The Hartree–Fock weight in CaBr, from energy moments

CaBr has a bond of 2.61 Å, with z pointing from Ca to Br. Ĥ is the Coulomb Hamiltonian of 9 electrons (46 more are frozen) in 8 orbitals: 12σ² 13σ² 6π⁴ 14σ¹ of Hartree–Fock (ROHF) in cc-pVTZ, and the 3 virtual combinations closest to the ANO-RCC-MB space. Its rounded integrals define a finite-basis problem, not the continuum one. Energies are in mEh, with totals counted from E(ROHF) = −3249.325 Eh. The spin-averaged Fock levels are 12σ −935 (90% on Br), 13σ −408 (95% on Br), 6π −380 (97% on Br), 14σ −103 (99% on Ca), 7π 57 (97% on Ca) and 15σ 142 (88% on Ca). Percentages are uncertified weights of orbitals on atoms and, below, of vectors in excitations i → a of the ROHF determinant (only the largest are listed).

ψ is the lowest of 616 ²A₁ states (in C₂v), with energy E₀. Bound w = |⟨Φ|ψ⟩|², for the ROHF determinant Φ, from its Lanczos coefficients a_k (diagonal) and b_k, which encode its energy moments, and a sharp floor under the second level. Bounds are rounded outwards. Widths are taken from the printed bounds; other table entries, intermediate steps and diagnostics use unrounded values.

As exceptions, (V/D)², the share of the variance and the share of the slack come from the printed numbers.

The second ²A₁ level (82% 14σ → 15σ), rounded down, is β = 186. A verified Cholesky factorization of Ĥ − β plus a rank-one term proves that only ψ lies below it (this step needs the whole matrix, and is not timed below). So w is Φ's whole weight below 186. These are the heaviest excitations in ψ, each with the norm V and mean energy D of its part of ĤΦ, and the first-order weight (V/D)² (all uncertified):
excitation | coupling V | energy D | (V/D)² | weight in ψ
6π 14σ → 7π 15σ | 14 | 397 | 0.0012 | 0.0014
13σ 6π → 7π 15σ | 17 | 821 | 0.00043 | 0.00060
6π → 7π | 3 | 307 | 9.5×10⁻⁵ | 0.00058
6π² → 7π² | 18 | 849 | 0.00045 | 0.00057
13σ 14σ → 7π² | 8 | 415 | 0.00037 | 0.00053

Their V² make up 39% of the variance, b₁² = 47.81². With a₁ = 0, Cantelli's inequality gives w ≥ 186²/(186² + 47.81²) ≈ 0.938. Next, a₂ = 1096.33, so the Ritz values are 548.165 ∓ √(548.165² + 47.81²) = −2.08 and 1098.41. As E₀ is below the first, averaging (Ĥ − 1098.41)² in Φ gives w ≤ (47.81² + 1098.41²)/1100.49² ≈ 0.999 (Gauss). For the other side, the pivots of the Lanczos matrix minus β start from d₁ = −186, with d₂ = 1096.33 − 186 + 47.81²/186 = 922.6. Closing the chain with a* = β + b₂²/d₂ = 186 + 550.84²/922.6 = 514.9 makes β an eigenvalue, with the levels −4.4, 186 and 1429.6 (Gauss–Radau) and the lowest eigenvector (1, −0.0926, 0.0982). No spectrum with these moments has less weight below β (Chebyshev–Markov–Stieltjes), so w ≥ 1/(1 + 0.0926² + 0.0982²) ≈ 0.982.

Repeating this for 10 steps (3 ms to find a_k and b_k), the lowest levels also enclose E₀ (Lehmann, Ritz). The last column uses the uncertified w = 0.994672:
k | a_k | b_k | d_k | a* | E₀ ≥ | E₀ ≤ | w ≥ | w ≤ | width/(1 − w)
1 | 0 | 48 | −186 | 174 | −12.3 | 0 | 0.938 | 1 | 12
2 | 1096 | 551 | 923 | 515 | −4.5 | −2.0 | 0.982 | 0.999 | 3.2
3 | 1423 | 671 | 909 | 681 | −3.25 | −2.57 | 0.9908 | 0.9967 | 1.1
4 | 1805 | 1144 | 1124 | 1351 | −3.02 | −2.71 | 0.9929 | 0.9960 | 0.58
5 | 2618 | 1318 | 1267 | 1556 | −2.94 | −2.79 | 0.9937 | 0.9955 | 0.34
6 | 3199 | 1682 | 1643 | 1909 | −2.901 | −2.826 | 0.9940 | 0.9952 | 0.23
7 | 3814 | 1808 | 1904 | 1902 | −2.884 | −2.844 | 0.99432 | 0.99493 | 0.11
8 | 4369 | 2040 | 2467 | 1873 | −2.873 | −2.852 | 0.99449 | 0.99484 | 0.066
9 | 4402 | 2308 | 2529 | 2292 | −2.867 | −2.855 | 0.99458 | 0.99479 | 0.039
10 | 3897 | 1828 | 1605 | 2267 | −2.8644 | −2.8583 | 0.99462 | 0.99474 | 0.023

At k = 3, 66% of the slack is in the lower bound, whose spectrum puts 0.0073 at 186. The true second level has 0.00045, and the heaviest excited levels have 0.00045 at 186 (82% 14σ → 15σ), 0.0015 at 246 (83% 6π → 7π) and 0.00084 at 398 (76% 6π 14σ → 7π 15σ), uncertified. Lowering β to 92 or 35 would leave w ≥ 0.977 or 0.898. Knowing E₀ = −2.86 would give Eckart's w ≥ 186/188.86 ≈ 0.984, and Gordon's w ≤ 1/(1 + (2.86/47.81)²) ≈ 0.997, and then [0.9926, 0.9954] at k = 2, [0.99410, 0.99497] at k = 3 and [0.99440, 0.99480] at k = 4.

Varying Ca–Br, with new orbitals each time:
Ca–Br | b₁ | a₂ | b₂ | β | w ≥ (Cantelli) | w at k = 2 | w later | heaviest excitation
2.30 Å | 46 | 1118 | 561 | 179 | 0.938 | [0.982, 0.999] | [0.9931, 0.9963] at k = 4 | 0.17% 6π 14σ → 7π 15σ
2.61 Å | 48 | 1096 | 551 | 186 | 0.938 | [0.982, 0.999] | [0.9929, 0.9960] at k = 4 | 0.14% 6π 14σ → 7π 15σ
3.10 Å | 48 | 971 | 522 | 152 | 0.908 | [0.971, 0.998] | [0.9901, 0.9949] at k = 4 | 0.12% 13σ 6π → 7π 15σ
3.50 Å | 45 | 863 | 503 | 115 | 0.865 | [0.954, 0.998] | [0.9888, 0.9923] at k = 6 | 0.20% 13σ² → 15σ²
4.20 Å | 35 | 734 | 477 | 70 | 0.803 | [0.924, 0.998] | [0.9867, 0.9908] at k = 8 | 0.28% 13σ → 14σ